Exactly solvable pieces for the spin-1/2 Heisenberg model on the bilayer J₁–J₂ honeycomb lattice, J = (1, 1, 1)

Spins 1/2 sit on the infinite bilayer J₁–J₂ honeycomb lattice. Its 2D cell has four sites (A1 to A4), and A2(−1,0) is A2 shifted by (−1,0) cells. Each cell's 20 bonds form three symmetry classes:
class 1, J₁ = 1: A1–A2, A1–A2(−1,0), A1–A2(0,−1), A3–A4, A3–A4(1,0), A3–A4(0,1) (in a layer, making separate nets)
class 2, J₂ = 1: A1–A1(1,0), A1–A1(0,1), A1–A1(1,−1), A2–A2(1,0), A2–A2(0,1), A2–A2(1,−1), A3–A3(1,0), A3–A3(0,1), A3–A3(1,−1), A4–A4(1,0), A4–A4(0,1), A4–A4(1,−1) (in a layer, making separate nets)
class 3, J₃ = 1: A1–A4, A2–A3 (rungs, making dimers)
H = Σ J Sᵢ·Sⱼ counts each bond once, with ħ = 1. Bound the ground-state energy per site, e.

Decimal bounds are rounded outwards (lower ones down, upper ones up). Gaps and percentages come from the printed numbers.

Let cₖ be the mean of ⟨S·S⟩ over class k. The classes have 3/2, 3 and 1/2 bonds per site, so e = (3/2)c₁ + 3c₂ + (1/2)c₃. An operator inequality on a small piece, averaged over its symmetry copies, constrains c₁, c₂ and c₃ in any state. Minimizing e under such constraints gives a lower bound. A piece's sites are numbered as listed, and a sum of spins shares its letter with its quantum number.

Single bonds allow −3/4 ≤ c₁, c₂, c₃ ≤ 1/4, so e ≥ −15/4, with the optimum c = (−3/4, −3/4, −3/4).

Stars.
(a) On the ten-arm star {A1, A2, A4, A1(1,0), A1(−1,0), A1(0,1), A1(0,−1), A2(−1,0), A2(0,−1), A1(1,−1), A1(−1,1)}, K = S₂+…+S₁₁ and T = S₁+K give S₁·K = (1/2)T(T+1) − (1/2)K(K+1) − 3/8, with minimum −3 at (K, T) = (5, 9/2) (next −5/2 at (4, 7/2), then −2 at (3, 5/2)). Its bonds 1–2, 1–8, 1–9 (class 1), 1–4, 1–5, 1–6, 1–7, 1–10, 1–11 (class 2) and 1–3 (class 3) give 3c₁ + 6c₂ + c₃ ≥ −3, which the last optimum's −15/2 violates.
By (a), e = (1/2)(3c₁ + 6c₂ + c₃) ≥ −3/2, now at c = (−1/4, −1/3, −1/4).

Simplices.
(b) On the triangle {A1, A1(1,0), A1(1,−1)}, T = S₁+S₂+S₃ gives S₁·S₂ + S₁·S₃ + S₂·S₃ = (1/2)T(T+1) − 9/8, with minimum −3/4 at T = 1/2 (next 3/4 at 3/2). Its three bonds of class 2 give 3c₂ ≥ −3/4, which the last optimum's −1 violates.
They gain nothing, as c = (−1/4, −1/4, −3/4) has the same energy and satisfies the earlier ones and all 3 inequalities kept for these pieces. The others are 2c₁ + c₂ ≥ −3/4, from equal weights on the triangle {A1, A2, A1(1,0)}; and 3c₁ + 3c₂ ≥ −3/2, from equal weights on the tetrahedron {A1, A2, A1(1,0), A1(0,1)}.

Complete multipartite pieces gain nothing, as c = (−1/4, −1/4, −3/4) still satisfies all 5 inequalities kept for these pieces, which aren't listed here.

Pieces with weighted inner bonds.
(c) On the 5-site piece {A1, A4, A2, A2(−1,0), A2(0,−1)}, K = S₃+S₄+S₅, L = S₂+K and T = S₁+L give 3S₁·L + S₃·S₄ + S₃·S₅ + S₄·S₅ = (3/2)T(T+1) − (3/2)L(L+1) + (1/2)K(K+1) − 9/4, with minimum −15/4 at (K, L, T) = (1/2, 1, 1/2) and (3/2, 2, 3/2) (next −9/4 at (3/2, 1, 1/2)). Its bonds 1–3, 1–4, 1–5 (class 1), 3–4, 3–5, 4–5 (class 2) and 1–2 (class 3), counted with their weights, give 9c₁ + 3c₂ + 3c₃ ≥ −15/4, which the last optimum's −21/4 violates.
(d) On the 6-site piece {A1, A2, A1(1,0), A1(0,1), A2(−1,0), A2(0,−1)}, K = S₁+S₂, L = S₃+S₄+S₅+S₆ and T = K+L give K·L + 3S₁·S₂ = (1/2)T(T+1) − (1/2)L(L+1) + K(K+1) − 9/4, with minimum −9/4 at (K, L, T) = (0, 0, 0), (0, 1, 1), (0, 2, 2) and (1, 2, 1) (next −5/4 at (1, 1, 0)). Its bonds 1–2, 1–5, 1–6, 2–3, 2–4 (class 1) and 1–3, 1–4, 2–5, 2–6 (class 2), counted with their weights, give 7c₁ + 4c₂ ≥ −9/4, which the last optimum's −11/4 violates.
(e) On the 8-site piece {A1, A4, A1(1,0), A1(0,1), A1(−1,0), A1(−1,1), A1(0,−1), A1(1,−1)}, K = S₃+S₄, L = S₅+S₆, M = S₇+S₈, N = S₂+K+L+M and T = S₁+N give 2S₁·N + S₇·S₈ + S₅·S₆ + S₃·S₄ = T(T+1) − N(N+1) + (1/2)M(M+1) + (1/2)L(L+1) + (1/2)K(K+1) − 3, with minimum −15/4 at (K, L, M, N, T) = (0, 0, 0, 1/2, 0), (0, 0, 1, 3/2, 1), (0, 1, 1, 5/2, 2) and (1, 1, 1, 7/2, 3) (next −11/4), up to swapping like groups of sites. Its bonds 1–3, 1–4, 1–5, 1–6, 1–7, 1–8, 3–4, 5–6, 7–8 (class 2) and 1–2 (class 3), counted with their weights, give 15c₂ + 2c₃ ≥ −15/4, which the last optimum's −21/4 violates.
By (c), (d) and (e), e = (3/46)(9c₁ + 3c₂ + 3c₃) + (3/23)(7c₁ + 4c₂) + (7/46)(15c₂ + 2c₃) ≥ −45/184 − 27/92 − 105/184 = −51/46, now at c = (−97/460, −89/460, −39/92).

Trial states give upper bounds.
Point the spins in a plane, with A1 at 0°, A2 at 45°, A3 at 225°, A4 at 180°, and turn them by 150° and 240° per cell along the two axes. Then c₁ = (1/12)cos 45° + (1/12)cos 105° + (1/12)cos 165°, c₂ = (1/12)cos 90° + (1/12)cos 120° + (1/12)cos 150° and c₃ = (1/4)cos 180°, so e ≤ −0.5312.
Put A2 and A4 down and A1 and A3 up, reversing with each step along the second axis. Then 4 of 6, 8 of 12 and 2 of 2 bonds are antiparallel, so c = (−1/12, −1/12, −1/4) and e ≤ −1/2 = −0.5.
On each antiparallel bond, with i up and j down, now apply exp(−2iθ SˣᵢSʸⱼ), and write s = sin θ, u = cos θ. These gates commute, and a partner of spin S shortens a site's mean spin by u^(2S). Summing 2S over a site's partners gives m = 7. With g = uᵐ⁻¹, a gated bond's ⟨S·S⟩ is multiplied by gᵢgⱼ + s(gᵢ + gⱼ), and any other's by u^(2S) for each partner that its ends don't share:
  c₁ = (1/12)u⁶ − (1/6)u¹² − (1/3)su⁶
  c₂ = (1/12)u⁸ − (1/6)u¹² − (1/3)su⁶
  c₃ = −(1/4)u¹² − (1/2)su⁶
At s = 0.19, c ≈ (−0.11576, −0.11845, −0.28559) and e ≤ −0.6717.
Or isolate the square {A1, A3, A2, A4}, repeated in every cell. Rotation-averaged ground states make all other bonds vanish. On {A1, A3, A2, A4}, K = S₁+S₂, L = S₃+S₄ and T = K+L give K·L = (1/2)T(T+1) − (1/2)L(L+1) − (1/2)K(K+1), with minimum −2 at (K, L, T) = (1, 1, 0). So e ≤ (−2)/4 = −1/2 = −0.5.

Each row keeps the pieces above it, except in the last column. Gaps run from the exact fractions above to the −0.6717 of the gated state, relative to its magnitude.
pieces added | inequalities kept for these pieces (the strongest for each left side) | e ≥ | gap | e ≥ from these and single bonds
single bonds | 6 | −3.7500 | 458% | −3.7500
stars | 18 | −1.5000 | 123% | −1.5000
simplices | 3 | −1.5000 | 123% | −1.5000
complete multipartite pieces | 5 | −1.5000 | 123% | −1.7500
pieces with weighted inner bonds | 91 | −1.1087 | 65% | −1.1087
The last column also rests on:
  4c₂ ≥ −2, from equal weights on the square {A1, A1(1,0), A1(0,1), A1(1,−1)} (opposite corners first)
  2c₂ + 2c₃ ≥ −2, from equal weights on the square {A1, A4(1,0), A4, A1(1,0)} (opposite corners first)
  4c₁ + 4c₂ ≥ −2, from equal weights on the square pyramid {A2, A1, A2(1,−1), A1(1,0), A2(0,−1)}
  for simplices, e = (1/2)c₃ + (3/4)(3c₂) + (3/4)(2c₁ + c₂) ≥ −3/8 − 9/16 − 9/16 = −3/2
  for complete multipartite pieces, e = (1/4)(4c₂) + (1/4)(2c₂ + 2c₃) + (3/8)(4c₁ + 4c₂) ≥ −1/2 − 1/2 − 3/4 = −7/4
Of the inequalities kept in all rows together, 107 aren't printed above, as no bound in the table needs them.

So −1.1087 ≤ e ≤ −0.6717. The gated state leaves slack 1.4960 in (c), 0.9659 in (d) and 1.4021 in (e). Multiplied by 3/46, 3/23 and 7/46, that is 22%, 29% and 49% of the gap of 0.4370. With e ≤ −0.6717, single bonds and the lettered inequalities force −0.311 ≤ c₁ ≤ 0.103; −0.250 ≤ c₂ ≤ −0.018.

Varying J₃ alone also uses:
  5c₁ + 7c₂ + 3c₃ ≥ −15/4, from weights 3 (1–2, 1–3, 1–4, 1–5) and 1 (3–4, 3–5, 4–5) on the 5-site piece {A1, A4, A2, A1(1,0), A1(0,1)}
  5c₁ + 6c₂ ≥ −9/4, from weights 1 (1–2, 1–3, 1–4, 1–5, 1–6, 2–3, 2–4, 2–5, 2–6, 3–4, 5–6) on the 6-site piece {A1, A2, A1(1,0), A1(0,1), A2(−1,0), A2(0,−1)}
  15c₂ ≥ −13/4, from weights 2 (1–2, 1–3, 1–4, 1–5, 1–6, 1–7) and 1 (2–3, 4–5, 6–7) on the three-triangle windmill {A1, A1(1,0), A1(0,1), A1(−1,0), A1(−1,1), A1(0,−1), A1(1,−1)}
The bound is then a broken line:
J₃ | optimal c | e ≥
0 to 8/25 | (−19/100, −13/60, −1/4) | −187/200 − (1/8)J₃
8/25 to 4/7 | (−9/44, −9/44, −15/44) | −81/88 − (15/88)J₃
4/7 to 5/3 | (−97/460, −89/460, −39/92) | −165/184 − (39/184)J₃
5/3 to 2 | (−5/28, −5/28, −15/28) | −45/56 − (15/56)J₃